Onsager's bound for 150 ions in a quartic trap

150 classical point ions move in three dimensions, each of charge q = 1. A pair at distance r has the energy qq′/r, and the trap gives each particle ρ⁴/4 − 4ρ²/2, where ρ is its distance from the centre. Enclose the lowest energy E₀.

Bounds are rounded outwards (lower ones down, upper ones up). Gaps come from the printed bounds.

Onsager's idea is to smear each charge over a ball of radius a. By Newton's theorem that can only lower the repulsions, and it adds the self-energy 3q²/(5a). The result is a charged fluid, whose energy is convex in its density, so it can't lie below the fluid's equilibrium.

Averaging over the ball takes ρ² to ρ² + (3/5)a² and ρ⁴ to ρ⁴ + 2a²ρ² + (3/7)a⁴. With a = 0.5 (the best in a scan by steps of 0.01), a ball in the well W = ρ⁴/4 − 4.25ρ²/2 thus has the true trap energy minus 0.31205. In equilibrium Gauss's law puts the charge y = ρ²W′ = ρ⁵ − 4.25ρ³ within ρ, so the fluid runs from ρ = 2.0616 to R = 3.07082, where y = 150. Its energy ∫ (y/ρ + W) dy is the rise of 0.694444ρ⁹ − 6.83036ρ⁷ + 16.2563ρ⁵ between them, which is 3722.063 with the unrounded edges and coefficients. Correcting 150 trap energies, and removing 150 self-energies of 1.2000, gives E₀ ≥ 3588.87. These other radii do worse:
a | coefficient of ρ²/2 | inner edge | outer edge | self-energy | lower bound
0.2 | −4.04 | 2.01 | 3.052 | 3 | 3396.3
0.3 | −4.09 | 2.022 | 3.057 | 2 | 3527.8
0.4 | −4.16 | 2.04 | 3.063 | 1.5 | 3577.0
0.6 | −4.36 | 2.088 | 3.081 | 1 | 3578.4
0.7 | −4.49 | 2.119 | 3.092 | 0.8571 | 3552.2
0.9 | −4.81 | 2.193 | 3.121 | 0.6667 | 3464.3

The best of 115 numerical descents gives 3588.87 ≤ E₀ ≤ 3596.40. Its particles lie at these ρ:
fluid | crystal | 2a | median distance to the nearest particle
2.06–3.07 | 150 at 2.72 | 1.00 | 0.79

Overlapping balls account for 15.8% of the gap (uncertified, from unrounded values): 420 pairs within 1.00, the closest at 0.78. The rest is the smeared crystal's energy above the fluid's. Relative to the correlation energy, 264.8, by which the crystal undercuts the 3861.21 of a fluid in the true trap, the gap is 2.8%.